Testing a 2-RDM bound against second-order perturbation theory: two Be–H σ bonds and one empty orbital of beryllium dihydride with its H2–Be–H3 angle at 115°

Beryllium dihydride (BeH₂, SMILES [BeH2]), with its H2–Be–H3 angle set to 115°. Bond lengths in Å: Be–H2, Be–H3 1.28. We keep 4 electrons in 5 localized RHF/def2-SVP orbitals, and freeze the other 2. Filled in the mean field: 1 = σ(Be–H2), 2 = σ(Be–H3). Empty: 3 = p(Be), 4 = σ*(Be–H2), 5 = σ*(Be–H3).

H = Σ h_pq E_pq + ½ Σ (pq|rs)(E_pq E_rs − δ_qr E_ps), where E_pq = a_p†a_q + b_p†b_q, and a and b annihilate up and down electrons. Our bounds are for this finite model, defined by these rounded integrals, with h_pq = h_qp, (pq|rs) = (qp|rs) = (rs|pq) and all others zero. Repulsion integrals under 2 were replaced by their mean field. All energies are in millihartree.
h11 = −1556, h22 = −1556, h33 = −1139, h44 = −878, h55 = −878, h12 = −49, h14 = 60, h15 = −26, h24 = −26, h25 = 60, h45 = −26
(11|11) = 568, (11|22) = 268, (11|33) = 327, (11|44) = 511, (11|55) = 285, (22|22) = 568, (22|33) = 327, (22|44) = 285, (22|55) = 511, (33|33) = 365, (33|44) = 326, (33|55) = 326, (44|44) = 497, (44|55) = 295, (55|55) = 497
(12|12) = 4, (13|13) = 27, (14|14) = 121, (15|15) = 12, (23|23) = 27, (24|24) = 12, (25|25) = 121, (34|34) = 29, (35|35) = 29, (45|45) = 14
(11|14) = −109, (11|15) = −13, (11|24) = 22, (11|25) = 27, (11|45) = 13, (22|14) = 27, (22|15) = 22, (22|24) = −13, (22|25) = −109, (22|45) = 13, (33|12) = 6, (33|14) = 28, (33|15) = 5, (33|24) = 5, (33|25) = 28, (33|45) = 5, (44|12) = −2, (44|14) = −106, (44|15) = −11, (44|24) = 16, (44|25) = 25, (44|45) = 10, (55|12) = −2, (55|14) = 25, (55|15) = 16, (55|24) = −11, (55|25) = −106, (55|45) = 10
(12|14) = 5, (12|15) = 5, (12|24) = 5, (12|25) = 5, (12|45) = 4, (13|23) = 14, (13|34) = 25, (13|35) = 16, (14|15) = 4, (14|24) = −8, (14|25) = 3, (14|45) = −11, (15|24) = 4, (15|25) = −8, (15|45) = 9, (23|34) = 16, (23|35) = 25, (24|25) = 4, (24|45) = 9, (25|45) = −11, (34|35) = 17

To see why a bound on the energy E of the lowest singlet is loose, we weaken the correlation. Let F = Σ ε_p n_p, where ε is the diagonal of the Fock matrix, and replace H by F + λ(H − F). Does the bound get the energy right to second order in λ, and which conditions make it do so? The variational 2-RDM (two-electron reduced density matrix) lower bound, or bootstrap, is a semidefinite program. Its unknowns are the one- and two-body moments (expectation values), and it minimizes ⟨H⟩ under conditions that the true state meets. The moments that it finds, the minimizer, need not be those of any state. They can be taken real, and averaged over spin rotations and the changes of orbitals' signs that leave H unchanged. We start with the sum rules ⟨N⟩ = 4, ⟨E_pq N⟩ = 4⟨E_pq⟩ and ⟨S²⟩ = 0, and with ⟨O†O⟩ ≥ 0 for every O that removes two electrons (the P condition), adds two (Q) or moves one (G). At each step we try further conditions, shortlist them by their results, and from that list keep the cheapest that gains at least half as much as the best, as λ → 0 when we aim at weak coupling and otherwise at λ = 1. But if we aim at weak coupling and some get the second order right, we keep the cheapest of those.

For orbital 1, say, α1 = a1†a1, β1 = b1†b1, α1′ = 1 − α1, n1 = E11, m1 = 2 − n1, S1 is its spin, and s1 and d1 project on single and double occupation. A configuration lists the number of electrons in each orbital. The upper bound comes from a trial state, here the lowest singlet eigenvector, at −4048.336. Its main configurations, with their weights rounded down, are 22000 98.1%, 02020 0.79%, 20002 0.79%, 11200 0.11%, 20200 0.06%, 02200 0.06%. Numbers are computed in floating point unless they are called proved. Proved bounds are rounded outwards. Unproved energies and gains can be off by 1 in their last digit, as we round them so that they add up. Working uses the printed numbers, an expectation value given without working uses the unrounded moments, and a 0 may be a small number rounded.

The ε_p = h_pp + Σ_i [2(pp|ii) − (pi|pi)], summed over filled i, are −456, −456, 115, 581 and 581. The mean-field determinant has ⟨H⟩ = −4024.
Second-order perturbation theory lowers the energy by λ² times the sum over excitations of a squared matrix element divided by the rise in F. That is 121²/2074 ≈ 7.06 for 11→44, 121²/2074 ≈ 7.06 for 22→55, 27²/1142 ≈ 0.64 for 11→33, 27²/1142 ≈ 0.64 for 22→33, 2·14²/1142 ≈ 0.34 for 12→33, 12²/2074 ≈ 0.07 for 11→55, 12²/2074 ≈ 0.07 for 22→44, 2·8²/2074 ≈ 0.06 for 12→44 and 0.12 for the rest, which add up to 16.06.

At λ = 1, ½ and ¼, the lowest singlet's energy less the determinant's, divided by λ², is −24.336, −19.317 and −17.532. The gaps that P, Q and G leave, divided by λ², are 0.843, 0.360 and 0.268. Their limit as λ → 0 comes from another semidefinite program, for the first- and second-order changes in the moments, and is 0.216. It isn't zero, so P, Q and G get even the second-order energy wrong.

Step 1. We aim at weak coupling, and look at λ = ¼, with the lowest eigenvector there as the trial state. We show a few of the moments, rounded, in units of 10⁻⁶. We mostly pick ones that differ a lot from the trial state's, or that a test below depends on.
moment | meaning | trial state | minimizer
d4 | σ*(Be–H2) doubly occupied | 260 | 265
m1m2 | holes in σ(Be–H2) times holes in σ(Be–H3) | 30 | 379
m1n5 | holes in σ(Be–H2) times electrons in σ*(Be–H3) | 16 | 264
m2n4 | holes in σ(Be–H3) times electrons in σ*(Be–H2) | 16 | 264
E51² | a pair from σ(Be–H2) to σ*(Be–H3) | −2823 | −4618
E12E54 | electrons from σ(Be–H3) to σ(Be–H2) and from σ*(Be–H2) to σ*(Be–H3) | −56 | −266
E41E52 | electrons from σ(Be–H2) to σ*(Be–H2) and from σ(Be–H3) to σ*(Be–H3) | −484 | −4009
Against the trial state, the minimizer changes the terms of H that move no electrons by +0.018. Among the others, it saves most on moving two electrons from σ(Be–H2) and σ(Be–H3) to σ*(Be–H2) and σ*(Be–H3) (−0.012), then a pair from σ(Be–H2) to σ*(Be–H3) (−0.005), then a pair from σ(Be–H3) to σ*(Be–H2) (−0.005).
With K = n3 + n4 + n5 electrons excited, ⟨K(K − 1)⟩/⟨K⟩ would be 1 for double excitations alone. It is 1.00 in the trial state and 1.56 in the minimizer, whose excitations come in larger bunches.

To leading order, a double excitation's probability is the square of its amplitude, the moment that moves two electrons from given filled to given empty spin orbitals. So the sum of those squares, divided by half the number of excited electrons, should be at most 1 to that order. It is 0.999 in the trial state and 1.032 in the minimizer, which gets more amplitude than it pays for in excited electrons.

To find the numbered tests, we scan thousands of simple inequalities at the minimizer, and pick a few that it breaks, favouring short ones with a large estimated gain.

Erdahl's T2 condition is ⟨O†O + OO†⟩ ≥ 0 for any sum O of products of a creator followed by two annihilators. The three-body terms cancel.
(1) This tests the amplitude for moving two electrons from σ(Be–H3) and σ*(Be–H2) to σ(Be–H2) and σ*(Be–H3) with the T2 operators u = b4†a1a4, v = b5†a1a5 and w = b5†a2a4, writing (u,v) for ⟨u†v + vu†⟩.
(u,u) = ⟨α1α4β4′ + α1′α4′β4⟩ = ⟨α4 − α1′α4 + α1′β4 − α4β4⟩ = 266 − 264 + 265 − 265 = 2
(v,v) = ⟨α1α5β5′ + α1′α5′β5⟩ = ⟨α5 − α1′α5 + α1′β5 − α5β5⟩ = 266 − 66 + 66 − 265 = 1
(w,w) = ⟨α2α4β5′ + α2′α4′β5⟩ = ⟨α4 − α2′α4 + α2′β5 − α4β5⟩ = 266 − 66 + 265 − 42 = 423
(u,v) = ⟨−a4†b5†b4a5⟩ = 0
(u,w) = ⟨−a1†b5†b4a2⟩ = 68
(v,w) = ⟨a1†a5†a4a2⟩ = −65
For O = 5u − 5v − w, (O,O) = 25(2) + 25(1) + 423 − 50(0) − 10(68) + 10(−65) = −832, which is impossible. The trial state gives 326.

T1 is like T2, but for products of three annihilators. T2′ extends T2 by letting each of its two squares add its own single annihilators, on any of the same orbitals, to O. Braces limit O to some orbitals. Three sets in braces give the orbitals for each of O's three factors. Doublet or quartet limits O to that spin.
A condition's cost is its number of Lagrange multipliers: one for an equation or inequality, and r(r + 1)/2 for each spin block with r rows, which makes 1000 for P, Q and G.
Several candidates are chosen in advance, with each factor on all the filled or all the empty orbitals. They include two blocks of T2′ that we already expect, together, to get the second order right. To search for good orbitals for another condition, we estimate the gains of many choices at the λ that we look at, solve with up to three of the most promising, and list the best at that λ. Other candidates may just take the orbitals of a numbered test. In all we solve with 20 conditions, and list 12.
condition | cost | gap/λ² at 1 | at ½ | at ¼ | as λ → 0
T2′ on {4,5} | 81 | 0.835 | 0.349 | 0.252 | 0.199
T2 on {4,5}†{1,2}{4,5} | 172 | 0.724 | 0.233 | 0.120 | 0.057
T2 on {1,2}†{3,4,5}{3,4,5} | 192 | 0.843 | 0.360 | 0.268 | 0.216
T1 on {1,2,4,5} | 220 | 0.709 | 0.299 | 0.222 | 0.179
T2′ on {3,4,5}†{1,2}{1,2} | 259 | 0.814 | 0.237 | 0.096 | 0.000
doublet T2 on {1,2,5}†{1,2}{4,5} | 300 | 0.565 | 0.166 | 0.090 | 0.059
T2 on {1,2}†{1,2}{3,4,5} | 378 | 0.486 | 0.171 | 0.101 | 0.064
T2′ on {1,2,4}†{4}{1,2,5} | 396 | 0.525 | 0.171 | 0.079 | 0.028
T2′ on {1,2}†{3,4,5}{3,4,5} | 427 | 0.729 | 0.250 | 0.121 | 0.031
T2′ on {1,2}†{3,4,5}{3,4,5} plus T2′ on {3,4,5}†{1,2}{1,2} | 686 | 0.699 | 0.210 | 0.086 | 0.000
doublet T1 | 820 | 0.084 | 0.025 | 0.013 | 0.009
T2 on {3,4,5}†{1,2}{3,4,5} | 837 | 0.722 | 0.232 | 0.117 | 0.050
The cheapest that gets the second order right, to these digits, is T2′ on {3,4,5}†{1,2}{1,2}. We keep T2′ on {3,4,5}†{1,2}{1,2}.

Step 2. We aim at full strength, and look at λ = 1. The unit is now 10⁻⁵.
moment | meaning | trial state | minimizer
m1m2 | holes in σ(Be–H2) times holes in σ(Be–H3) | 200 | 2100
m1n3 | holes in σ(Be–H2) times electrons in p(Be) | 532 | 1459
m1n5 | holes in σ(Be–H2) times electrons in σ*(Be–H3) | 87 | 1207
E21² | a pair from σ(Be–H2) to σ(Be–H3) | 324 | 582
E31E32 | electrons from σ(Be–H2) to p(Be) and from σ(Be–H3) to p(Be) | −4653 | −5950
Against the trial state, the minimizer changes the terms of H that move no electrons by +1.29. Among the others, it saves most on moving two electrons from σ(Be–H2) and σ(Be–H3) to p(Be) (−0.36), then a pair from σ(Be–H2) to σ*(Be–H2) (−0.23), then a pair from σ(Be–H3) to σ*(Be–H3) (−0.23).
⟨K(K − 1)⟩/⟨K⟩ is 1.90, against 1.02 in the trial state.

(2) This tests the amplitude for moving a pair from σ(Be–H2) to σ(Be–H3) with the T2 operators u = b1†a2a5, v = b5†a2a5 and w = b2†a1a5.
(u,u) = ⟨β1′α2α5 + β1α2′α5′⟩ = ⟨α2′ − β1′α2′ + β1′α5 − α2′α5⟩ = 1043 − 572 + 295 − 847 = −81, which is already impossible
(v,v) = ⟨α2α5β5′ + α2′α5′β5⟩ = ⟨α5 − α2′α5 + α2′β5 − α5β5⟩ = 856 − 847 + 850 − 848 = 11
(w,w) = ⟨α1β2′α5 + α1′β2α5′⟩ = ⟨α1′ − α1′β2′ − α1′α5 + β2′α5⟩ = 1043 − 572 − 309 + 850 = 1012
(u,v) = ⟨b5†b1α2′ − b5†b1α5⟩ = 28 − (−19) = 47
(u,w) = ⟨−a2†b2†b1a1⟩ = −291
(v,w) = ⟨−a1†b5†b2a2⟩ = −5
For O = 5u − 2v + w, (O,O) = 25(−81) + 4(11) + 1012 − 20(47) + 10(−291) − 4(−5) = −4799, which is impossible. The trial state gives 1776.

(3) X = α1′ + β1′ − α3 − β4 takes integer values, so X(X − 1) ≥ 0.
⟨½X(X − 1)⟩ = ⟨α3 + β4 + α1′β1′ − α1′α3 − β1′α3 − α1′β4 − β1′β4 + α3β4⟩ = 375 + 856 + 937 − 365 − 364 − 850 − 847 + 177 = −81, which is impossible. The trial state gives 76.

We can ask that a few orbitals have a positive reduced density matrix, with only the electron numbers and spins that the other orbitals can complete. Its higher moments are new unknowns, shared with any other condition on those orbitals.
We solve with 10 conditions, and list 7.
condition | cost | gap/λ² at 1 | at ½ | at ¼ | as λ → 0
(3) for every choice of orbitals | 30 | 0.717 | 0.230 | 0.096 | 0.000
density matrix of {1,2,5} | 91 | 0.300 | 0.069 | 0.024 | 0.000
T1 on {1,2}{3,4,5}{3,4,5} | 192 | 0.738 | 0.222 | 0.090 | 0.000
density matrices of {1,2,3}, {1,2,4} and {1,2,5} | 273 | 0.145 | 0.028 | 0.008 | 0.000
T2′ on {1,2,5}†{1,2}{4,5} | 606 | 0.365 | 0.100 | 0.042 | 0.000
T2 on {1,2,4}†{2,4}{1,4,5} | 681 | 0.290 | 0.087 | 0.034 | 0.000
T2 on {3,4,5}†{1,2}{3,4,5} | 837 | 0.715 | 0.219 | 0.091 | 0.000
We keep the density matrix of {1,2,5}.

Step 3. We aim at full strength, and look at λ = 1.
moment | meaning | trial state | minimizer
d4 | σ*(Be–H2) doubly occupied | 819 | 831
m1m2 | holes in σ(Be–H2) times holes in σ(Be–H3) | 200 | 520
n3n4 | electrons in p(Be) times electrons in σ*(Be–H2) | 12 | 245
S3·S4 | spin correlation of p(Be) and σ*(Be–H2) | 0 | 15
E32² | a pair from σ(Be–H3) to p(Be) | −5296 | −5848
Against the trial state, the minimizer changes the terms of H that move no electrons by +0.70. Among the others, it saves most on moving a pair from σ(Be–H3) to p(Be) (−0.15), then a pair from σ(Be–H2) to σ*(Be–H2) (−0.13), then an electron from σ(Be–H3) to σ*(Be–H2) (−0.12).

(4) The spin of σ*(Be–H2) can couple to p(Be) only while that holds one electron, and S3·S4 is −¾ in a singlet and ¼ in a triplet. So S3·S4 ≤ ¼ s3.
⟨¼ s3 − S3·S4⟩ = ¼(28) − 15 = −8, which is impossible. The trial state gives 0.

(5) The spin of σ*(Be–H2) can't pair fully with σ(Be–H3) and σ*(Be–H3) at once. They have spin j ≤ 1, and its product with a spin ½ is at least −(j + 1)/2. So S4·(S2 + S5) ≥ −s4.
⟨s4 + S2·S4 + S4·S5⟩ = 23 + (−30) + (−6) = −13, which is impossible. The trial state gives 2.5. Mixing in 13/15.5 ≈ 84% of the trial state would repair it, so alone it can close at most that much of the gap.

We solve with 9 conditions, and list 8.
condition | cost | gap/λ² at 1 | at ½ | at ¼ | as λ → 0
(5) alone | 1 | 0.286 | 0.069 | 0.024 | 0.000
(4) for every choice of orbitals | 20 | 0.286 | 0.068 | 0.024 | 0.000
quartet T1 | 55 | 0.300 | 0.069 | 0.024 | 0.000
T1 on {1,2}{1,2}{3,4,5} | 84 | 0.296 | 0.065 | 0.021 | 0.000
T1 on {1,2}{3,4,5}{3,4,5} | 192 | 0.267 | 0.069 | 0.024 | 0.000
T2 on {1,2}†{1,2}{3,4,5} | 378 | 0.280 | 0.058 | 0.019 | 0.000
density matrix of {1,2,4,5} | 475 | 0.036 | 0.003 | 0.001 | 0.000
all of T1 | 875 | 0.054 | 0.012 | 0.002 | 0.000
We keep the density matrix of {1,2,4,5}.

At λ = 1 the gap is now 0.036, and the error in the second-order energy has gone from 0.216 to 0.000. Leaving out each addition in turn would lose 0.000, 0.000 and 0.264 at λ = 1. For comparison, P, Q and G would leave 0.084 with all of T1 at a cost of 875, or 0.004 with all of T2′ at a cost of 10455.

For the conditions that we kept, the Lagrange multipliers write H as a constant plus terms with nonnegative expectation values (a sum-of-squares certificate, too long to print). Rounding them and the trial state, checking in exact arithmetic and rounding the result outwards proves −4048.373 ≤ E ≤ −4048.336.
Evaluating the certificate in the trial state shows where the remaining gap is, rounded so as to add up: 0.003 in P, 0.017 in Q, 0.005 in G, 0.002 in the density matrix of {1,2,5} and 0.009 in the density matrix of {1,2,4,5}. The other condition has under 0.001.